A ladder of bounds on the lowest ¹A′, ³A′ and ³A″ levels of LiHeH₂⁵⁺ (square, R = 1.25 bohr)

Two electrons move in the continuum around fixed nuclei: Li, He, H(1) and H(2) go round a square of side R, where R = 1.25. In atomic units Ĥ = h₁ + h₂ + 1/r₁₂, with h = −∇²/2 − 3/r_Li − 2/r_He − 1/r_H(1) − 1/r_H(2). Energies omit the nuclear repulsion, 1/1.25 + 2/1.25 + 3/1.25 + 6/1.25 + 2/1.768 + 3/1.768 ≈ 12.428. The point group is Cs, with Li at (0.64, 0, 0), He at (−0.40, 0.69, 0), H(1) at (−1.09, −0.35, 0) and H(2) at (−0.05, −1.04, 0). In each of the sectors ¹A′ (totally symmetric), ³A′ and ³A″ (transforming like z), the levels are E₀ ≤ E₁ ≤ …, with each multiplet counted once. Enclose E₀.

Bounds are rounded outwards (lower ones and ρ down, upper ones up). Percentage gaps come from the printed numbers.

The simplest bound unites the centres. With the hydrogen-like g_A = −∇²/2 − 7/r_A, h = (3/7)g_Li + (2/7)g_He + (1/7)g_H(1) + (1/7)g_H(2), so dropping the repulsion and filling each g's shells gives at least −49 for singlets (1s²) and −30.625 for triplets (1s 2s). The states of h below −1.85 are counted by the eigenvalues above 1 of its Birman–Schwinger kernel. Expanding that in 1540 Sturmians, with a bound on the rest, shows that eigenvalue number 14 is at most 0.959, so there are only 13: 9×a′ + 4×a″. Gaussian orbitals |i⟩ approximate those, and 8×a′ + 3×a″ more allow for correlation. Bounds on their residuals prove h ≥ Σ eᵢ|i⟩⟨i| − 1.85(1 − P), where P projects on all 24. These are the main ones used below, with their radius about the centre of charge, their mean inverse distance from each kind of centre (which shows where they sit) and their e:

orbital | √⟨r²⟩ | ⟨1/r_Li⟩ | ⟨1/r_He⟩ | ⟨1/r_H(1)⟩ | ⟨1/r_H(2)⟩ | e
1a′ | 0.801 | 2.83 | 0.93 | 0.61 | 0.82 | −7.584
2a′ | 1.02 | 1.13 | 1.99 | 0.89 | 0.64 | −5.454
3a′ | 1.21 | 0.88 | 0.85 | 0.99 | 1.31 | −4.371
1a″ | 1.32 | 0.92 | 0.79 | 0.63 | 0.69 | −3.649
4a′ | 1.6 | 0.82 | 0.71 | 0.87 | 0.89 | −3.138
5a′ | 1.7 | 0.80 | 0.70 | 0.80 | 0.60 | −3.048
2a″ | 1.8 | 0.67 | 0.66 | 0.60 | 0.54 | −2.462
3a″ | 1.9 | 0.59 | 0.58 | 0.56 | 0.64 | −2.346
4a″ | 2.7 | 0.50 | 0.46 | 0.40 | 0.42 | −1.929

¹A′ has 17·18/2 (a′⊗a′) + 7·8/2 (a″⊗a″) = 181 configurations. ³A′ has 17·16/2 (a′⊗a′) + 7·6/2 (a″⊗a″) = 157 configurations. ³A″ has 17·7 (a′⊗a″) = 119 configurations. Without repulsion a configuration has its bare energy, the sum of its e. A state with an electron outside P is only known to lie above −7.584 − 1.85 = −9.434, a ceiling on every bound from these orbitals. Bazley's projection restores part of the repulsion: by Cauchy–Schwarz, 1/r₁₂ is at least the operator that is (Q r₁₂ Q)⁻¹ on a set Q of configurations and 0 elsewhere, so that replacement lowers every level.

Alone in Q, a configuration is lifted by 1/⟨r₁₂⟩, which is less than its true ⟨1/r₁₂⟩, while the others stay at their bare energies. The lowest few are:

sector | configuration | bare | ⟨r₁₂⟩ | bare + 1/⟨r₁₂⟩ | ⟨1/r₁₂⟩
¹A′ | (1a′)² | −7.584 − 7.584 = −15.168 | 0.7821 | −13.89 | 1.76
¹A′ | 1a′ 2a′ | −7.584 − 5.454 = −13.038 | 1.184 | −12.19 | 1.17
¹A′ | 1a′ 3a′ | −7.584 − 4.371 = −11.955 | 1.356 | −11.22 | 0.939
¹A′ | (2a′)² | −5.454 − 5.454 = −10.908 | 1.105 | −10.00 | 1.26
³A′ | 1a′ 2a′ | −7.584 − 5.454 = −13.038 | 1.408 | −12.33 | 0.801
³A′ | 1a′ 3a′ | −7.584 − 4.371 = −11.955 | 1.483 | −11.28 | 0.775
³A′ | 1a′ 4a′ | −7.584 − 3.138 = −10.722 | 1.710 | −10.14 | 0.674
³A′ | 1a′ 5a′ | −7.584 − 3.048 = −10.632 | 1.755 | −10.06 | 0.698
³A″ | 1a′ 1a″ | −7.584 − 3.649 = −11.233 | 1.448 | −10.54 | 0.809
³A″ | 1a′ 2a″ | −7.584 − 2.462 = −10.046 | 1.895 | −9.52 | 0.630
³A″ | 1a′ 3a″ | −7.584 − 2.346 = −9.930 | 1.986 | −9.43 | 0.582
³A″ | 1a′ 4a″ | −7.584 − 1.929 = −9.513 | 2.580 | −9.13 | 0.476

With Q made of all configurations of the lowest orbitals (9.6 s in all), each sector's first two levels are bounded as follows:

orbitals | size of Q in ¹A′ | E₀ ≥ | E₁ ≥ | size of Q in ³A′ | E₀ ≥ | E₁ ≥ | size of Q in ³A″ | E₀ ≥ | E₁ ≥
1 | 1 | −13.890 | −13.038 | 0 | −13.038 | −11.955 | 0 | −11.233 | −10.046
2 | 3 | −13.850 | −12.116 | 1 | −12.328 | −11.955 | 0 | −11.233 | −10.046
3 | 6 | −13.841 | −12.112 | 3 | −12.328 | −11.280 | 0 | −11.233 | −10.046
4 | 7 | −13.837 | −12.111 | 3 | −12.328 | −11.280 | 3 | −10.542 | −10.046
6 | 16 | −13.808 | −12.091 | 10 | −12.312 | −11.265 | 5 | −10.536 | −10.046
9 | 31 | −13.799 | −12.069 | 22 | −12.301 | −11.259 | 14 | −10.525 | −9.930
13 | 55 | −13.793 | −12.060 | 42 | −12.298 | −11.247 | 36 | −10.508 | −9.503
18 | 115 | −13.753 | −12.024 | 97 | −12.277 | −11.235 | 56 | −10.504 | −9.503
24 | 181 | −13.696 | −11.975 | 157 | −12.265 | −11.217 | 119 | −10.475 | −9.469

For a normalized ψ of K symmetrized correlated Gaussians, λ = ⟨Ĥ⟩ is an upper bound and r = (Ĥ − λ)ψ is the residual. If λ < ρ ≤ E₁, then (Ĥ − E₀)(Ĥ − ρ) ≥ 0, which gives Temple's E₀ ≥ λ − ‖r‖²/(ρ − λ). Even with half its kinetic energy, h is certified to stay above −13.2. So with T the electrons' kinetic energy and any s > 0, Ĥ + c ≥ (T + s)/2 for c = 26.4 + s/2. Dividing the product by Ĥ + c discounts the residual's short wavelengths, and gives the weighted bound E₀ ≥ λ − μ(ρ + c)/(ρ − λ) for a certified μ ≥ 2⟨r|(T + s)⁻¹|r⟩. Both norms are rounded up far enough to cover the rounding of λ.

¹A′ has ρ = −11.975, s = 5 and c = 28.9:

K | λ | ‖r‖² | μ | Temple's bound | weighted bound | seconds
4 | −13.440 | 25.2 | 0.238 | −30.7 | −16.190 | 0.1
8 | −13.540 | 17.3 | 0.0915 | −24.6 | −14.530 | 0.2
16 | −13.575 | 11.7 | 0.0275 | −20.89 | −13.866 | 0.5
32 | −13.5857 | 5.60 | 0.00649 | −17.07 | −13.6539 | 1.1
64 | −13.5881 | 2.63 | 0.00103 | −15.22 | −13.5990 | 3.0
128 | −13.58851 | 1.11 | 0.000133 | −14.277 | −13.58991 | 7.9
256 | −13.588557 | 0.516 | 1.93×10⁻⁵ | −13.909 | −13.588760 | 27

In the last row ρ − λ = 1.613557, so the weighted bound subtracts 1.93×10⁻⁵·16.925/1.613557 ≤ 0.000203.

³A′ has ρ = −11.217, s = 5 and c = 28.9:

K | λ | ‖r‖² | μ | Temple's bound | weighted bound | seconds
4 | −12.114 | 22.4 | 0.212 | −37.1 | −16.294 | 0.07
8 | −12.198 | 14.8 | 0.0825 | −27.3 | −13.686 | 0.1
16 | −12.236 | 10.3 | 0.0302 | −22.4 | −12.761 | 0.3
32 | −12.249 | 5.73 | 0.00719 | −17.81 | −12.373 | 0.8
64 | −12.2519 | 2.43 | 0.00116 | −14.60 | −12.2718 | 2.3
128 | −12.25240 | 0.973 | 0.000174 | −13.193 | −12.25538 | 7.6
256 | −12.252466 | 0.479 | 2.37×10⁻⁵ | −12.716 | −12.252871 | 31

In the last row ρ − λ = 1.035466, so the weighted bound subtracts 2.37×10⁻⁵·17.683/1.035466 ≤ 0.000405.

³A″ has ρ = −9.469, s = 5 and c = 28.9:

K | λ | ‖r‖² | μ | Temple's bound | weighted bound | seconds
4 | −10.362 | 15.1 | 0.126 | −27.3 | −13.104 | 0.1
8 | −10.426 | 10.2 | 0.0511 | −21.1 | −11.464 | 0.3
16 | −10.451 | 6.14 | 0.0153 | −16.71 | −10.754 | 0.7
32 | −10.4581 | 3.57 | 0.00442 | −14.07 | −10.5450 | 1.9
64 | −10.4598 | 1.65 | 0.00116 | −12.13 | −10.4826 | 4.0
128 | −10.46028 | 0.733 | 0.000205 | −11.200 | −10.46430 | 13
256 | −10.46034 | 0.515 | 8.55×10⁻⁵ | −10.980 | −10.46202 | 49

In the last row ρ − λ = 0.99134, so the weighted bound subtracts 8.55×10⁻⁵·19.431/0.99134 ≤ 0.00168.

Here are the lower bounds together. In brackets is each one's gap to the best upper bound, relative to the ionization energy (the ion's ground energy, from a separate trial function, less this level's upper bound: −7.582 + 13.588 = 6.006 for ¹A′, −7.582 + 12.252 = 4.670 for ³A′, −7.582 + 10.460 = 2.878 for ³A″).

method | ¹A′ | ³A′ | ³A″
united centres | −49 (590%) | −30.625 (393%) | −30.625 (701%)
bare | −15.168 (26%) | −13.038 (17%) | −11.233 (27%)
Bazley, one configuration | −13.890 (5.0%) | −12.328 (1.6%) | −10.543 (2.9%)
Bazley, 24 orbitals | −13.696 (1.8%) | −12.265 (0.27%) | −10.475 (0.51%)
Temple | −13.909 (5.3%) | −12.716 (9.9%) | −10.980 (18%)
weighted | −13.588760 (0.0034%) | −12.252871 (0.0087%) | −10.46202 (0.058%)
E₀ ∈ | [−13.588760, −13.588557] | [−12.252871, −12.252466] | [−10.46202, −10.46034]

³A′ − ¹A′ is in [1.335686, 1.336294], and the first row whose bound on ³A′ proves that order is "bare". ³A″ − ¹A′ is in [3.126537, 3.128420], and the first row whose bound on ³A″ proves that order is "bare". Adding at least 12.428 for the centres puts ¹A′ above −1.161, at least 6.061 above separated ground-state Li⁺ + He²⁺ + H⁺ + H⁺ (at most −(3 − 5/16)² ≤ −7.222, by a screened 1s² trial function). Adding at least 12.428 for the centres puts ³A′ above 0.175, at least 6.675 above separated ground-state Li²⁺ + He⁺ + H⁺ + H⁺ (−9/2 − 2 = −6.5). The lowest triplet is ³A′, as the same methods give ³A″ ≥ −10.46202. The last trial functions have these means, which are not bounds (Σ runs over the electrons, and equivalent centres are averaged):

state | kinetic energy | r₁₂ | 1/r₁₂ | Σ1/r_Li | Σ1/r_He | Σ1/r_H(1) | Σ1/r_H(2)
¹A′ | 6.776 | 0.963 | 1.396 | 4.889 | 2.076 | 1.299 | 1.643
³A′ | 7.393 | 1.47 | 0.764 | 3.891 | 2.880 | 1.522 | 1.455
³A″ | 5.731 | 1.59 | 0.731 | 3.600 | 1.696 | 1.248 | 1.481